Delsarte–Yudin bounds for 105 particles on the sphere S³ with the logarithmic repulsion −ln r

N = 105 classical particles lie on the unit sphere in ℝ⁴, and r is the chord between two. The energy E sums −ln r over all 5460 pairs, and E₀ is its minimum.

Bounds are rounded outwards (lower ones down, upper ones up). Gaps come from the printed bounds, and shares of the gap are rounded so that they add up.

With t = x·y = 1 − r²/2, a pair has f(t) = −½ ln(2 − 2t). The zonal polynomials of S³ are P₁ = t, P₂ = (4t² − 1)/3, P₃ = 2t³ − t, P₄ = (16t⁴ − 12t² + 1)/5, P₅ = (16t⁵ − 16t³ + 3t)/3, P₆ = (64t⁶ − 80t⁴ + 24t² − 1)/7, … By the addition theorem, each structure factor S_k = 1 + (2/105) Σ_pairs P_k(t) is a sum of squares. For h = Σ c_k P_k,
E = 5512.5 c₀ − 52.5 h(1) + Σ_pairs (f − h) + 52.5 Σ_(k≥1) c_k S_k,
so E₀ ≥ 5512.5 c₀ − 52.5 h(1) if h ≤ f and c₁, c₂, … ≥ 0.

Where should h touch f? The uniform moments are ⟨t^j⟩ = 0, 1/4, 0, 1/8, 0, 5/64, 0, 7/128, 0, … If S₁ to S_m vanished, a particle's 104 partners would have Σ t^j = 105⟨t^j⟩ − 1 = −1, 101/4, −1, 97/8, −1, 461/64, −1, 607/128, −1, … up to j = m. Rule m, the Gauss or Radau quadrature for these sums, puts w partners at each root t of a polynomial. As f's derivatives are nonnegative, its Hermite interpolant there is an h ≤ f. Each has c_k ≥ 0, and proves E₀ ≥ 52.5 Σ w f. The last column is the rule's own 1 + Σ w P_(m+1)(t), which no real configuration can make negative. The table skips some m, and its entries are calculated from the unrounded t and w.
m | polynomial | t (w) | f(t) | lower bound | S_(m+1)
1 | 104t + 1 | −0.010 (104) | −0.3514 | −1919 | −34
2 | (t + 1)(412t − 97) | −1 (20.63), 0.235 (83.37) | −0.6931, −0.2123 | −1681 | −37
3 | 400t² + 12t − 97 | −0.508 (51.43), 0.478 (52.57) | −0.5519, −0.02184 | −1550.4 | −19
4 | (t + 1)(582t² − 170t − 97) | −1 (7.29), −0.288 (57.38), 0.580 (39.32) | −0.6931, −0.4729, 0.08674 | −1511.2 | −20
5 | 182t³ + 12t² − 87t − 2 | −0.714 (25.39), −0.023 (51.33), 0.671 (27.28) | −0.6160, −0.3579, 0.2092 | −1486.0 | −12
7 | 240t⁴ + 32t³ − 168t² − 12t + 13 | −0.816 (13.72), −0.335 (36.28), 0.262 (37.41), 0.755 (16.59) | −0.6450, −0.4910, −0.1944, 0.3574 | −1470.31 | −7.8
8 | (t + 1)(1040t⁴ − 224t³ − 624t² + 84t + 39) | −1 (1.76), −0.699 (19.96), −0.203 (35.92), 0.342 (32.2), 0.775 (14.16) | −0.6931, −0.6115, −0.4388, −0.1373, 0.3985 | −1468.06 | −6.8
9 | 800t⁵ + 240t⁴ − 704t³ − 144t² + 114t + 9 | −0.877 (7.71), −0.540 (23.57), −0.075 (32.82), 0.405 (27.33), 0.787 (12.55) | −0.6615, −0.5625, −0.3825, −0.08718, 0.4268 | −1466.985 | −2.7
10 | (t + 1)(960t⁵ + 80t⁴ − 800t³ − 48t² + 120t + 3) | −1 (0.86), −0.808 (10.76), −0.464 (23.95), −0.025 (30.72), 0.424 (25.57), 0.790 (12.15) | −0.6931, −0.6428, −0.5372, −0.3588, −0.07069, 0.4339 | −1466.790 | 2.0
At m = 11, 128t⁶ + 192t⁵ − 80t⁴ − 160t³ + 24t + 1 has a root outside (−1, 1). Rule 10 has S₁₂ = 10, S₁₃ = −2.3, S₁₄ = −3.5, S₁₅ = 0.96, S₁₆ = 1.5.

For an explicit h of degree 5, round the nodes to −0.7, −0.7, 0, 0, 0.7, 0.7 (doubled where h is tangent). Calculated unrounded and shown to 5 decimals, f's divided differences are
order 0: −0.61189, −0.61189, −0.34657, −0.34657, 0.25541, 0.25541
order 1: 0.29412, 0.37902, 0.5, 0.85998, 1.66667
order 2: 0.12129, 0.17283, 0.51426, 1.15241
order 3: 0.07363, 0.24388, 0.91164
order 4: 0.12161, 0.47698
order 5: 0.25383
h = −0.61189 + 0.29412(t + 0.7) + 0.12129(t + 0.7)² + 0.07363(t + 0.7)²t + 0.12161(t + 0.7)²t² + 0.25383(t + 0.7)²t²(t − 0.7)
= −0.34657 + 0.5t + 0.19689t² + 0.1195t³ + 0.29929t⁴ + 0.25383t⁵
= −0.25994 + 0.63907 P₁ + 0.31602 P₂ + 0.18667 P₃ + 0.09353 P₄ + 0.04759 P₅.
Here f − h = (t + 0.7)²t²(t − 0.7)² f⁽⁶⁾(ξ)/720 ≥ 0, h(1) = 1.02294 and E₀ ≥ −1487.

Rule 10 violates S₁₃ ≥ 0. Linear programs go further, with h ≤ f proved in interval arithmetic.
degree | k > 10 held at S_k ≈ 0 | nearest shells t (w) with w ≥ 0.01, uncertified | lower bound | next S_k ≤ −0.002 (k ≤ 30) | seconds
13 | 13 | −0.02 (30.36), 0.425 (25.42), 0.79 (12.12) | −1466.781 | S₁₄ = −5.5 | 0.1
14 | 13, 14 | 0.021 (26.09), 0.433 (24.48), 0.791 (12.01) | −1466.745 | S₁₅ = −4.2 | 0.1
15 | 13, 14, 15 | 0.099 (17.84), 0.443 (22.96), 0.792 (11.89) | −1466.712 | S₁₆ = −3.8 | 0.1
16 | 13, 14, 15, 16 | 0.196 (13.25), 0.457 (20.54), 0.793 (11.77) | −1466.683 | S₁₇ = −2.6 | 0.1
30 | 13, 14, 15, 16, 17, 18, 21, 25, 26, 27 | 0.278 (12.72), 0.474 (17.25), 0.793 (11.67) | −1466.665 | – | 0.2

The best of 1000 numerical descents has, numerically, 19 kinds of site, with t from −1 to 0.836. Its verified energy gives −1466.665 ≤ E₀ ≤ −1466.382. Random positions average −1365.0, so the correlation energy (the amount that the upper bound saves) is 101.4. Relative to the correlation energy, the gap is 446% at degree 1, 212% at 2, 83% at 3, 44% at 4, 19% at 5, 3.9% at 7, 1.7% at 8, 0.59% at 9, 0.40% at 10, 0.39% at 13, 0.36% at 14, 0.33% at 15, 0.30% at 16 and 0.28% at 30.

Of the remaining gap of 0.283, Σ (f − h) supplies 33.8% (all shares are uncertified, and from unrounded values). Here the trial's pairs are assigned to the relaxed optimum's nearest shell in t, for the first 7 of 11:
r | partners, relaxed | partners, trial | share of gap
0.643 | 11.7 | 11.68 | 28.9%
1.026 | 17.2 | 17.85 | 4.5%
1.202 | 12.7 | 12.59 | 0.3%
1.425 | 14.7 | 14.06 | under 0.1%
1.490 | 12.1 | 12.32 | under 0.1%
1.640 | 9.48 | 9.77 | under 0.1%
1.740 | 10.2 | 9.71 | under 0.1%
The S_k supply 66.2%, with 18.1% from those that the next table leaves out. Forbidding P_k at degree 30 adds the last column to the relative gap. A 0 means zero within the solvers' tolerance.
k | c_k | relaxed S_k | trial S_k | share of gap | loss
1 | 0.654 | 0 | 0 | 0% | 1600%
2 | 0.349 | 0 | 4.4×10⁻⁵ | 0.3% | 372%
8 | 0.0175 | 0 | 0.038 | 12.4% | 3.2%
9 | 0.00699 | 0 | 0.20 | 25.6% | 1.0%
10 | 0.00176 | 0 | 0.23 | 7.5% | 0.036%
11 | 0 | 4.6 | 4.2 | 0% | 0
12 | 0 | 4.3 | 3.8 | 0% | 0
13 | 0.000538 | 0 | 0.23 | 2.3% | 0.051%

No slack term can exceed the gap, so a ground state has every r ≥ 0.23 (by interval bounds on the last f − h; the trial's least is 0.573) and S₁ ≤ 0.283/(52.5c₁) ≤ 0.0083, or |Σx| ≤ 0.94.